Certified correlations of the spin-½ Ising J₁–J₂ chain with a field along z

Each site n ∈ ℤ has a spin Sₙ of length ½ (ħ = 1), and

H = Σₙ [−SˣₙSˣₙ₊₁ + SˣₙSˣₙ₊₂ − 0.75 Sᶻₙ].

Bound the mean of O = SʸₙSʸₙ₊₁, averaged over n, in every ground state, and then other correlations.

Bounds are rounded outwards (lower ones down, upper ones up). Widths come from the printed bounds.

The spectrum of O runs from −0.25 to 0.25. A matrix-product state of bond dimension χ = 32 has energy at most U = −0.4358 per site. A ground state of H is a trial state for H + tΣₙO, so if that operator's energy is at least L(t), then t⟨O⟩ ≥ L(t) − U.

For t = 1, that operator is the sum of the translates of

K = −0.16 Sˣ₁Sˣ₂ − 0.68 Sˣ₂Sˣ₃ − 0.16 Sˣ₃Sˣ₄ + 0.5 Sˣ₁Sˣ₃ + 0.5 Sˣ₂Sˣ₄ − 0.375 Sᶻ₂ − 0.375 Sᶻ₃ + 0.5 Sʸ₁Sʸ₂ + 0.5 Sʸ₃Sʸ₄.

The sectors of K begin at −0.5374 for even parity under Π(−1)^(s − m) and −0.524 for odd. So ⟨O⟩ ≥ (−0.538 + 0.4358)/1 ≥ −0.103.

For t = −0.5, take

K = −0.5 Sˣ₁Sˣ₂ − 0.5 Sˣ₂Sˣ₃ + Sˣ₁Sˣ₃ − 0.335 Sᶻ₁ − 0.08 Sᶻ₂ − 0.335 Sᶻ₃ − 0.25 Sʸ₁Sʸ₂ − 0.25 Sʸ₂Sʸ₃.

The sectors of K begin at −0.458001 for even parity and −0.457 for odd. So ⟨O⟩ ≤ (−0.459 + 0.4358)/(−0.5) ≤ 0.047.

Averaged over translations, any state's density matrix on S₁…S₇ has equal marginals on its first and last six spins. Minimizing the energy over all such matrices, at round values of t picked with hindsight from the optimization below, gives:

t | L(t) | ⟨O⟩
−1 | −0.449 | ≤ 0.014
−0.5 | −0.432 | ≤ −0.007
−0.2 | −0.4345 | ≤ −0.006
0.2 | −0.4516 | ≥ −0.079
0.5 | −0.473 | ≥ −0.075
1 | −0.521 | ≥ −0.086

With t optimized for each side, and shown rounded, the interval closes as follows. Each row rests on separate certificates, which are not printed. Widths are fractions of the operator's spectral range.

cluster | L(0) | best t (lower, upper) | ⟨O⟩ | width | time
S₁S₂S₃ | −0.472 | 1.1, −0.64 | −0.153 to 0.041 | 39% | 0.04 s
S₁…S₄ | −0.457 | 0.6752, −0.546 | −0.097 to 0.036 | 27% | 0.06 s
S₁…S₅ | −0.449 | 0.686, −0.47 | −0.088 to 0.005 | 19% | 0.07 s
S₁…S₆ | −0.4413 | 0.387, −0.32 | −0.073 to −0.010 | 13% | 0.2 s
S₁…S₇ | −0.4413 | 0.387, −0.33 | −0.073 to −0.011 | 12% | 1 s

Without any U, S₁…S₇ allows −0.25 to 0.25; with U = −0.39 (χ = 1), −0.128 to 0.059; with U = −0.417 (χ = 2), −0.103 to 0.027.

The same method bounds other means. The last two columns, from the density matrix that gives L(0) and from the trial state, are uncertified.

operator | spectral range | proved on S₁…S₇ | width | at L(0) | trial state
SˣₙSˣₙ₊₁ | 0.5 | 0.018 to 0.053 | 7.0% | 0.035 | 0.036
SˣₙSˣₙ₊₂ | 0.5 | −0.121 to −0.052 | 14% | −0.089 | −0.074
Sᶻₙ | 1 | 0.375 to 0.462 | 8.7% | 0.423 | 0.434
SᶻₙSᶻₙ₊₁ | 0.5 | 0.139 to 0.219 | 16% | 0.184 | 0.196
SʸₙSʸₙ₊₁ | 0.5 | −0.073 to −0.011 | 12% | −0.043 | −0.047
SᶻₙSᶻₙ₊₂ | 0.5 | 0.170 to 0.225 | 11% | 0.201 | 0.206
SʸₙSʸₙ₊₂ | 0.5 | 0.037 to 0.084 | 9.4% | 0.061 | 0.059
SˣₙSˣₙ₊₃ | 0.5 | −0.084 to −0.013 | 14% | −0.052 | −0.038
SᶻₙSᶻₙ₊₃ | 0.5 | 0.143 to 0.215 | 14% | 0.183 | 0.191